Which of these steps are valid? Checking proposed lower bounds for the ²D° energy of As²⁸⁺

In As²⁸⁺, N = 5 electrons move around a fixed nucleus of charge Z = 33. In atomic units their nonrelativistic Hamiltonian is H = Σ h_i + Σ 1/r_ij, with h = −½∇² − Z/r and the second sum over the 10 pairs. We bound E, the lowest energy with total spin S = 1/2, orbital angular momentum L = 2 and odd parity, in the continuum and not just in a basis set. H conserves those and the z components of S and L, so we fix them all. States and levels of H always mean those of this sector. Working is shown rounded, but the final bounds have been verified in interval arithmetic from the exact integrals. Bounds on E are rounded outwards, and other bounds may be too. Some working uses unrounded values, so its last digits may not match, and a number printed as zero may only be small.

Shells and pairs
The levels of h are −Z²/2n², which is −544.5 for the K shell (1s) and −136.125 for the L shell (2s and 2p). Call everything orthogonal to them external, or X. There h ≥ −Z²/18 = −60.5. The lowest occupation of the shells is K²L³, with a one-electron energy of −(11/8)Z² = −1497.375. Its only ²D° term comes from the configuration 1s² 2p³. Call it Φ. Here are the hydrogenic pair states, with the mean number of pairs that Φ has in each.
pair | number | ⟨r₁₂⟩ | ⟨1/r₁₂⟩
1s² ¹S | 1 | 0.06629 | 20.62
1s2s ¹S | 0 | 0.1870 | 7.650
1s2s ³S | 0 | 0.1897 | 6.202
1s2p ¹P° | 3/2 | 0.1548 | 8.576
1s2p ³P° | 9/2 | 0.1631 | 7.449
2s² ¹S | 0 | 0.2565 | 4.963
2s2p ¹P° | 0 | 0.2038 | 6.316
2s2p ³P° | 0 | 0.2699 | 4.383
2p² ¹S | 0 | 0.2070 | 7.154
2p² ³P | 3/2 | 0.2188 | 5.414
2p² ¹D | 3/2 | 0.2141 | 6.110
The pairs 2s² ¹S and 2p² ¹S have the same symmetry. The element between them is 0.05720 for r₁₂.

The upper bound
Summed over the pairs, the repulsion is 20.62 + (3/2)·8.576 + (9/2)·7.449 + (3/2)·5.414 + (3/2)·6.110 = 84.3, so the hydrogenic state has the energy −1413.1. With Z − q in place of Z in its orbitals, it has −(11/8)(Z² − q²) + 2.554(Z − q). That is least at q = 0.929, and gives E ≤ −1414.2. Hydrogenic orbitals with the separate charges 32.6 for 1s and 30.6 for 2p give E ≤ −1415.2.

A valid lower bound to start from
Bazley's inequality says that 1/r₁₂ ≥ Π(Π r₁₂ Π)⁻¹Π for any projector Π on pair states. For each pair we may choose Π according to where the other electrons are, since that commutes with everything that acts on the pair. Take Π to project on the KK, KL or LL pair states, whichever makes the number of K electrons 2. The resulting Hamiltonian conserves the occupation of the shells. With two K electrons, each pair within the K and L shells keeps a repulsion of 1/⟨r₁₂⟩. The exception is 2s² ¹S with 2p² ¹S, whose 2 × 2 matrix has to be inverted. That gives them 4.154 and 5.147, with −1.148 between them. All other pairs keep nothing.

Φ keeps a repulsion of 15.09 + (3/2)·6.460 + (9/2)·6.132 + (3/2)·4.571 + (3/2)·4.672 = 66.2, which gives an energy of −1431.1. Each other occupation that occurs in the sector has a floor under its energy.
occupation | one-electron energy ≥ | lowest term | repulsion kept | floor
K²L²X | −1421.8 | 1s² 2s² with 1s² 2p² ¹S | 40.1 | −1381.6
K²LX² | −1346.1 | 1s² 2s ²S | 25.7 | −1320.5
Of the remaining occupations that symmetry doesn't rule out, K²X³ has the lowest floor, −1255.4.
So −1431.2 ≤ E ≤ −1415.2. Here, as exercises, are some proposals for other steps that a proof might take. We set them knowing the answers, and any of them may be wrong on purpose. An operator inequality has to hold in every state, so one test function can refute it, but only an argument can confirm it.

Proposal 1
Use the screened 2p orbitals of charge 30.6, with projector p, in place of the hydrogenic ones. For l = 1, bound the one-electron operator by h ≥ −136.13p − 87(1 − p).
Check: In the screened orbital itself ⟨h⟩ = −135.41, so no harm shows there. But h couples it to other orbitals. Its squared overlap with the true 2p is [4·30.6·33/63.6²]⁵ = 0.99290. In the true orbital the left side is −136.12, and the right side is −136.13·0.99290 − 87·0.00710 = −135.78. So the step is false. To find a valid coefficient, note that h + 87 has one negative level with l = 1, and that the next level of h is −60.50. So the mean of its inverse in the screened orbital is at most G = −0.99290/49.12 + 0.00710/26.50 = −0.01994. Since that is negative, h + 87 ≥ p/G. Any coefficient of p up to −87 + 1/G = −137.15 is therefore valid.

Proposal 2
Use a mean field. Let σ be the spherically averaged density of Φ, and U its potential. Since Coulomb energies are positive, Σ 1/r_ij ≥ Σ U(r_i) − ½∫σU.
Check: The whole density has the classical energy J = 116. So in Φ the right side has the mean J, and the left side 84.3. So the step is false. The positive quantity includes each electron's energy with itself, which is infinite for a point. Onsager's repair spreads each electron over a sphere of radius a, averages U over it, and subtracts N/2a.

Proposal 3
Use Onsager's inequality, Σ 1/r_ij ≥ Σ (w∗σ)(r_i) − ½∫σ(w∗σ) − Nw(0)/2 for any charge σ, with w(r) = (1 − exp(−r/0.059))/r.
Check: This w is at most 1/r. The argument also needs the w-energy of the electrons minus σ to be nonnegative, so the Fourier transform of w must be nonnegative. Its transform is 4π/k² − 4π/(k² + 1/0.059²). So the step is valid. Its last term costs 5·16.9/2 = 42.4, where the whole repulsion of Φ is 84.3.

Proposal 4
Let μ and σ² be the mean and variance of H in Φ. Some level lies within σ of μ, so E ≥ μ − σ.
Check: Here μ = −1413.1 and σ² = 692. The claim is E ≥ −1439.4. But the level within σ of μ needn't be the lowest, unless the second level is above μ + σ = −1386.8. What we have proved is that H is at least −1381.7 on the sector's states orthogonal to Φ, so by the min-max principle its second level is at least that. So the step is valid here. With that floor as β, Temple's inequality E ≥ μ − σ²/(β − μ) gives E ≥ −1435.1.

Proposal 5
Let each K electron screen the others like a point charge of 0.9. That is, for a pair with exactly one electron in the 1s orbital, take the mean of 1/r₁₂ to be at least 0.9 times the other electron's mean of 1/r.
Check: An L electron has ⟨1/r⟩ = Z/4. So the KL pairs of Φ would need a repulsion of at least 44.5, and have (3/2)·8.576 + (9/2)·7.449 = 46.4. So it holds in Φ. But it is false as an inequality, since an electron close to the nucleus has any large 1/r, while the potential of the 1s cloud never exceeds 33.

Proposal 6
Let the pair state ψ = 1s² ¹S keep more, at the price of an attraction in every other pair state: 1/r₁₂ ≥ 18.5|ψ⟩⟨ψ| − κ(1 − |ψ⟩⟨ψ|), with κ = 20.
Check: This gives up 20.62 − 18.5 = 2.12 in ψ. Test it on f = [1 + c(r₁₂ − ⟨r₁₂⟩)]ψ, which keeps the electrons further apart and has ⟨ψ|f⟩ = 1. With u = ⟨r₁₂⟩⟨1/r₁₂⟩ − 1 = 0.367, its repulsion is ⟨1/r₁₂⟩ − 2cu + c²u⟨r₁₂⟩, and its weight outside ψ is c² times the variance of r₁₂, which is 0.00112. At the worst c, 7.87, we find that ψ must give up at least 0.367²/(0.367·0.0663 + 20·0.00112) = 2.89. So the step is false. For a sufficient condition, the Schur complement shows that it is enough to give up 1/(1/Δ + κ/σ²), where Δ = ⟨1/r₁₂⟩ − 1/⟨r₁₂⟩ = 5.54 and σ² = 301 is the variance of 1/r₁₂. That comes to 4.05, so the step becomes valid with 16.5 in place of 18.5.

Proposal 7
Sharpen Bazley's inequality for the KL and LL pairs of Φ, by letting a pair that leaves its shells attract with strength κ = 6.2. Those pairs now lose Δ = 12.5 of their repulsion, and the parts of ψ/r₁₂ that leave their shells have a total squared norm of σ² = 187. The Schur complement cuts the loss to 1/(1/Δ + κ/σ²) = 8.85. Since −1381.6 − κ is still high enough, E ≥ −1427.5.
Check: The inequality for each pair is right. But a state pays κ once for every pair whose removal leaves the same shells as removing one of those pairs from K²L³. The lowest floor after paying is that of K²L²X, which has four such pairs, and falls to −1381.6 − 4·6.2 = −1406.4. That is still above the claim, so the result is valid, though its reason was incomplete.